Moment bounds for a ligand-bridged pair of ions of spin 1 and 3/2, with a hole

The cluster has six orbitals and six electrons, with model parameters in eV:
- ion A: orbitals d₁ and d₂ at ε = −1.8; U = 4, J = 0.6
- ligand L: orbital p at ε = −3; U = 3
- ion B: orbitals d₁, d₂ and d₃ at ε = −4.6; U = 4, J = 0.6
Each atom has Σ εᵢnᵢ + U Σ nᵢ↑nᵢ↓, plus Kanamori's (U − 5J/2)nᵢnⱼ − 2J Sᵢ·Sⱼ + J(c†ᵢ↑c†ᵢ↓cⱼ↓cⱼ↑ + h.c.) for each pair of its orbitals. The hopping −t Σσ (c†ᵢσ cⱼσ + h.c.) has t = 1 for A(d₁)–L(p) and B(d₁)–L(p).

E(S) is this finite model's lowest energy with total spin S, measured from −12 eV, the rounded minimum without hopping. Do high-degree operators on single atoms or bilinears between atoms give the better lower bound?

Bounds are rounded outwards (lower ones down, upper ones up, after a tiny safety margin that can shift even round values). Gaps and percentages come from the printed numbers, and those marked ≤ are rounded up.

Writing n(s) for n electrons with spin s, the interacting atoms have these lowest energies at and near their fillings:
- A: 0(0) at 0; 1(1/2) at −1.8; 2(0) at −0.2; 2(1) at −1.4
- L: 0(0) at 0; 1(1/2) at −3; 2(0) at −3
- B: 2(0) at −5.8; 2(1) at −7; 3(1/2) at −5.4; 3(3/2) at −7.2; 4(0) at −1; 4(1) at −2.2

Without hopping, a lowest state has 1(1/2) on A, 2(0) on L and 3(3/2) on B, at −1.8 − 3 − 7.2. With it, numerical eigenvectors give E(0) ≤ −0.99482, E(1) ≤ −1.47775, E(2) ≤ −1.58971 and E(3) ≤ 0.4001. For certified lower bounds we minimize ⟨H⟩ over symmetric moments that make ⟨X†Y⟩ positive semidefinite for X and Y in one list for the whole cluster, in a state annihilated by Σnᵢ − 6, by the total Sᶻ − S and S⁺, and by operators that lead to an impossible sector. The list always has 1, c, c† and the bilinears within each atom.

One route adds the bilinears between atoms, which gives the D, Q and G conditions. The other makes each interacting atom's density matrix positive, and adds the spin-½ parts of its cubic operators c†cc and quintic ones c†c†ccc, with adjoints, in which just one orbital, a hopping one, appears an odd number of times. For example, with A's orbitals numbered in order, the commutator of c₁↑ with that atom's energy is −1.8c₁↑ + 4n₁↓c₁↑ + 2.2n₂↑c₁↑ + 2.8n₂↓c₁↑ − 0.6S⁻₂c₁↓ + 0.6c†₁↓c₂↓c₂↑. Spin dressing adds Sᶻc↑ + S⁻c↓, with an ion's spin and another atom's hopping electron.

constraints | moments for each S | seconds | E(0) ≥ | E(1) ≥ | E(2) ≥ | gap/|E(2)|
atomic density matrices | 68, 129, 129 | 0.3 | −2.457 | −2.457 | −2.157 | 36%
those + cubic | 110, 213, 213 | 0.5 | −1.781 | −1.765 | −1.6135 | 1.5%
those + cubic + quintic | 248, 489, 489 | 1.5 | −1.774 | −1.757 | −1.6124 | 1.4%
DQG | 79, 170, 170 | 0.3 | −1.0490 | −1.5333 | −1.58972 | ≤0.01%
DQG + atomic density matrices | 101, 213, 213 | 0.5 | −1.0326 | −1.5263 | −1.58972 | ≤0.01%
both routes | 263, 537, 537 | 1.7 | −1.0061 | −1.5026 | −1.58972 | ≤0.01%
both + spin dressing | 333, 698, 698 | 3.5 | −0.9994 | −1.4937 | −1.58972 | ≤0.01%

For the quintet, which hopping takes down to −1.59 eV, DQG ends within 0.01 meV, while the atomic route leaves 22.69 meV. The trial states put the triplet 111.96 meV above the quintet, and the table proves at least 96.01 meV. These are some uncertified optimal moments for S = 2, each rounded on its own, where a hop is Σσ (c†c + h.c.).

mean of | first row | with cubic | DQG | last row | trial state, symmetrized
electrons in A(d₁) | 0.812 | 0.632 | 0.622 | 0.622 | 0.622
electrons in A(d₂) | 1.000 | 1.000 | 1.000 | 1.000 | 1.000
electrons in L(p) | 1.188 | 1.492 | 1.498 | 1.498 | 1.498
electrons in B(d₁) | 1.000 | 0.876 | 0.880 | 0.880 | 0.880
electrons in B(d₂) | 1.000 | 1.000 | 1.000 | 1.000 | 1.000
spin squared on A | 1.652 | 1.458 | 1.446 | 1.446 | 1.446
spin squared on B | 3.523 | 3.435 | 3.447 | 3.447 | 3.447
hop A(d₁)–L(p) | 1.464 | 1.297 | 1.304 | 1.304 | 1.304
hop L(p)–B(d₁) | 1.221 | 0.828 | 0.808 | 0.808 | 0.808
spin product of A and B | 0.845 | 1.014 | 1.044 | 1.044 | 1.044

Scaling every hopping changes the comparison as follows, leaving out rows with a trial energy above −0.005 eV.

S | factor | E(S) ≤ | with cubic | gap | DQG | gap
0 | 0.5 | −0.1673 | −0.676 | 304% | −0.2255 | 35%
0 | 2 | −3.0981 | −4.176 | 35% | −3.1319 | 1.1%
0 | 4 | −8.1549 | −9.376 | 15% | −8.1837 | 0.35%
1 | 0.25 | −0.1974 | −0.2323 | 18% | −0.372 | 88%
1 | 0.5 | −0.5657 | −0.689 | 22% | −0.6460 | 14%
1 | 2 | −3.6844 | −4.158 | 13% | −3.7337 | 1.3%
1 | 4 | −8.7728 | −9.367 | 6.8% | −8.8086 | 0.41%
2 | 0.25 | −0.20699 | −0.2091 | 1.0% | −0.20700 | ≤0.01%
2 | 0.5 | −0.60786 | −0.6180 | 1.7% | −0.60787 | ≤0.01%
2 | 2 | −3.88375 | −3.9066 | 0.59% | −3.88376 | ≤0.01%
2 | 4 | −9.03171 | −9.0480 | 0.18% | −9.03172 | ≤0.01%